Electron capture from hydrogen (n = 3) into C⁵⁺ (n = 14)

An electron in ℝ³ has H = −½Δ − 6/r_A − 1/r_B in atomic units, with A and B fixed R apart. In ξ = (r_A+r_B)/R and η = (r_B−r_A)/R, the level 14rδ of CH⁶⁺ has axial angular momentum m = 2, no node in ξ and 11 nodes in η, and 15tδ has one more in η (the names are those of the united atom). How close do their energies E come for 100 ≤ R ≤ 150?

Bounds are rounded outwards (lower ones down, upper ones up). Percentages and the tables' bounds on the gap come from the printed numbers.

A's n = 14 parabolic state with n₁ = 0, n₂ = 11 has E ≈ −9/98 − 1/R − 77/(2R²) − 2891/(2R³), and B's n = 3 state with n₂ = 0 has E ≈ −1/18 − 6/R + 216/R³. To order 1/R these uncertified curves meet at 5/(16/441) = 138, and with all their terms at 127. Their combinations have 11 + 0 = 11 or 12 nodes in η.

With E = −2p²/R², 2r_Ar_B(H−E) is the sum of X = −∂(ξ²−1)∂ + 4/(ξ²−1) + p²(ξ²−1) − 7Rξ on ξ > 1 and Y = −∂(1−η²)∂ + 4/(1−η²) + p²(1−η²) − 5Rη on |η| < 1. Both levels use X's lowest eigenvalue α, with Y's twelfth or 13th β. Those never coincide, so 14rδ and 15tδ can't cross. As α + β grows with p and vanishes at a level, the level is above a trial energy exactly when α + β > 0 there. On Laguerre and Legendre series, X and Y are diagonal plus a sum of squares. Dropping the squares beyond a cut gives exact floors under α and β, and zeroing the coefficients beyond it gives ceilings.
At R = 125.63015 and p = 28.552305, 14rδ has α ≤ −757.20065 and β ≤ 757.20051, so α + β ≤ −0.00014, and 15tδ has α ≥ −757.20066 and β ≥ 757.20070, so α + β ≥ 0.00004. In Y, 815.2(1−η²) − 628.2η crests at η = −0.39 with the value 936.2, 179.0 above 14rδ's β ≈ 757.2, so the electron has to tunnel from B to A.

At 125.63015, cuts at N Laguerre and L Legendre terms give:
N | L | 14rδ | 15tδ | apart by at least | time
3 | 35 | [−0.1065, −0.1032] | [−0.1037, −0.1017] | overlap | 30 ms
3 | 38 | [−0.10416, −0.10329] | [−0.10369, −0.10312] | overlap | 40 ms
4 | 41 | [−0.103332, −0.103305] | [−0.103310, −0.103299] | overlap | 40 ms
4 | 45 | [−0.1033095, −0.1033057] | [−0.1033072, −0.1033056] | overlap | 40 ms
5 | 45 | [−0.103305894, −0.103305798] | [−0.103305816, −0.103305746] | overlap | 40 ms
6 | 49 | [−0.1033058083, −0.1033058078] | [−0.1033057591, −0.1033057587] | 0.0000000487 | 50 ms

From 100 to 150 the two trade places. The last column has each one's probability (uncertified) of being on B's side of the crest in Y's potential.
R | 14rδ | 15tδ | gap ≤ | on B
100 | [−0.1156, −0.1155] | [−0.1082, −0.1081] | 0.0075 | >0.99, <0.01
125.6297 | [−0.10330596, −0.10330595] | [−0.10330584, −0.10330583] | 1.3×10⁻⁷ | 0.96, 0.04
125.63 | [−0.103305853, −0.103305852] | [−0.103305792, −0.103305791] | 6.2×10⁻⁸ | 0.79, 0.21
125.63015 | [−0.10330580793, −0.10330580792] | [−0.10330575875, −0.10330575874] | 4.92×10⁻⁸ | 0.48, 0.52
125.6303 | [−0.103305777, −0.103305776] | [−0.103305714, −0.103305713] | 6.4×10⁻⁸ | 0.19, 0.81
125.6305 | [−0.10330575, −0.10330574] | [−0.10330565, −0.10330564] | 1.1×10⁻⁷ | 0.06, 0.94
150 | [−0.1008, −0.1007] | [−0.0956, −0.0955] | 0.0053 | <0.01, >0.99

A table says nothing between its rows, but the product RE falls as R grows, by the virial theorem. So on a stretch [x, y] the gap is at least (y × 15tδ's floor at y − x × 14rδ's ceiling at x)/y. For instance,
on [142.9, 150], (142.9×0.1014 − 150×0.0956)/150 ≥ 0.00100;
on [137.9, 142.9], (137.9×0.1018 − 142.9×0.0976)/142.9 ≥ 0.000638;
on [134.4, 137.9], (134.4×0.1022 − 137.9×0.0991)/137.9 ≥ 0.000506;
on [125.630154, 125.630181], (125.630154×0.103305806 − 125.630181×0.103305751)/125.630181 ≥ 3.27×10⁻⁸;
on [125.630128, 125.630154], (125.630128×0.103305813 − 125.630154×0.103305758)/125.630154 ≥ 3.36×10⁻⁸;
on [125.630101, 125.630128], (125.630101×0.103305821 − 125.630128×0.103305765)/125.630128 ≥ 3.37×10⁻⁸;
on [105.4, 111.5], (105.4×0.1125 − 111.5×0.1056)/111.5 ≥ 0.000745;
on [100, 105.4], (100×0.1155 − 105.4×0.1069)/105.4 ≥ 0.00268.
82 stretches prove a gap of at least 3.00×10⁻⁸, 108 stretches (5.4 s) prove 4.50×10⁻⁸, and 178 stretches (9.2 s) prove 4.85×10⁻⁸. So the least gap is in [4.85×10⁻⁸, 4.92×10⁻⁸], which fixes it to 1.4%; its top end is 8.9×10⁻⁵% of hydrogen's n = 3 binding energy.

The slopes of the two series differ by 5/R² − 77/R³ − 4985/R⁴ = 0.000257 at R = 126. With that, Landau–Zener theory (no bound) gives even odds of capture in one passage at the radial speed π(4.92×10⁻⁸)²/(2 ln 2 × 0.000257) = 2.1×10⁻¹¹.